Two fermions and an impurity in a one-dimensional trap

Two identical fermions A of mass 4 and an atom B of mass 1 move on a continuous line, each in a harmonic trap with ħ = ω = 1. Pairs repel by gδ(x − x′), with g(AB) = 3. E is the third level of even parity of the internal motion, without the centre of mass's ½.

Bounds are rounded outwards (lower ones down, upper ones up). Gaps come from the printed numbers.

In mass-scaled coordinates this is a plane oscillator, where a pair of reduced mass μ makes a δ line of strength γ = g√μ: 3√(4/5) = 2.6833 for AB. Each ordering fills a wedge of angle φ, with cos²φ = 2 × (4/5)/4² = 1/10 (71.565°) for AAB and cos²φ = (4/5) × (4/5)/1² = 16/25 (36.870°) for ABA. Free levels are 3, 5, 5, 7, 7, 7, 9, 9, …, and hard cores on all three pairs give 1 + 360°/71.565° in AAB, so 5 ≤ E ≤ 6.031.

In the free states with (3, 1) and (1, 3) quanta along and across AA, √π V = 2 × 2.6833 × [[0.2858, −0.1283], [−0.1283, 0.4658]] ≈ [[1.534, −0.689], [−0.689, 2.500]], with eigenvalues 1.176 and 2.858, so first order estimates 5 + 2.858/√π = 6.612, beyond even the hard-core value.

Weinstein weakens each line by letting it act on only n Hermite modes. With G their free resolvent, each negative eigenvalue of 1/γ + G(ε) is a level lifted above ε. Take ε = 5.2 and the mode exp(−x²/2), which leaves 4.7 for the motion across. On one line G = Γ(−2.1)/2Γ(−1.6) = −1.0011. Between lines √π G = Σⱼ C(2j, j) 4⁻ʲ cos²ʲφ/(2j + 1 − ε):
AB and the other AB: −1/4.2 − (8/25)/2.2 − (96/625)/0.2 + (256/3125)/1.8 + 0.0459/3.8 + …, so the whole series gives G = −0.6124.
On the normalized difference of the AB modes, 1/γ + G = 0.3727 − 1.0011 + 0.6124 ≈ −0.016. Of three free levels under 5.2, two can stay, so E ≥ 5.2. At 5.25, 0.113 lifts zero of three, too few.

Rayleigh–Ritz with polynomials in each wedge's polar coordinates gives upper bounds. Gaps are relative to the shift from 5, about 0.714.
n | trial functions | lower | upper | gap | time
1 | hard cores | 5.20 | 6.04 | 118% | 40 ms
2 | hard cores | 5.58 | 6.04 | 64% | 50 ms
4 | 36 | 5.7136 | 5.7165 | 0.41% | 70 ms
8 | 78 | 5.7136443 | 5.7136469 | 0.00036% | 0.098 s
16 | 170 | 5.71364444 | 5.71364446 | 2.8×10⁻⁶% | 0.22 s
So 5.71364444 ≤ E ≤ 5.71364446.

The same methods enclose the other low levels of this symmetry.
level | free | bounds (lower at n = 8) | all cores hard
lowest | 3 | [3.326899, 3.326904] | 1 + 180°/71.565° ≈ 3.515 in AAB
second | 5 | [5.302065, 5.302082] | 3 + 180°/71.565° ≈ 5.515 in AAB
fourth | 7 | [7.283302, 7.283351] | 5 + 180°/71.565° ≈ 7.515 in AAB
fifth | 7 | [7.672426, 7.672428] | 3 + 360°/71.565° ≈ 8.030 in AAB
sixth | 7 | [7.985936, 7.985962] | 1 + 540°/71.565° ≈ 8.546 in AAB

Scaling all couplings:
g(AB) | lower at n = 16 | upper
0.3 | 5.1473026 | 5.1473027
1.5 | 5.5156232 | 5.5156233
6 | 5.8577287 | 5.8577288
30 | 5.9943432 | 5.9943433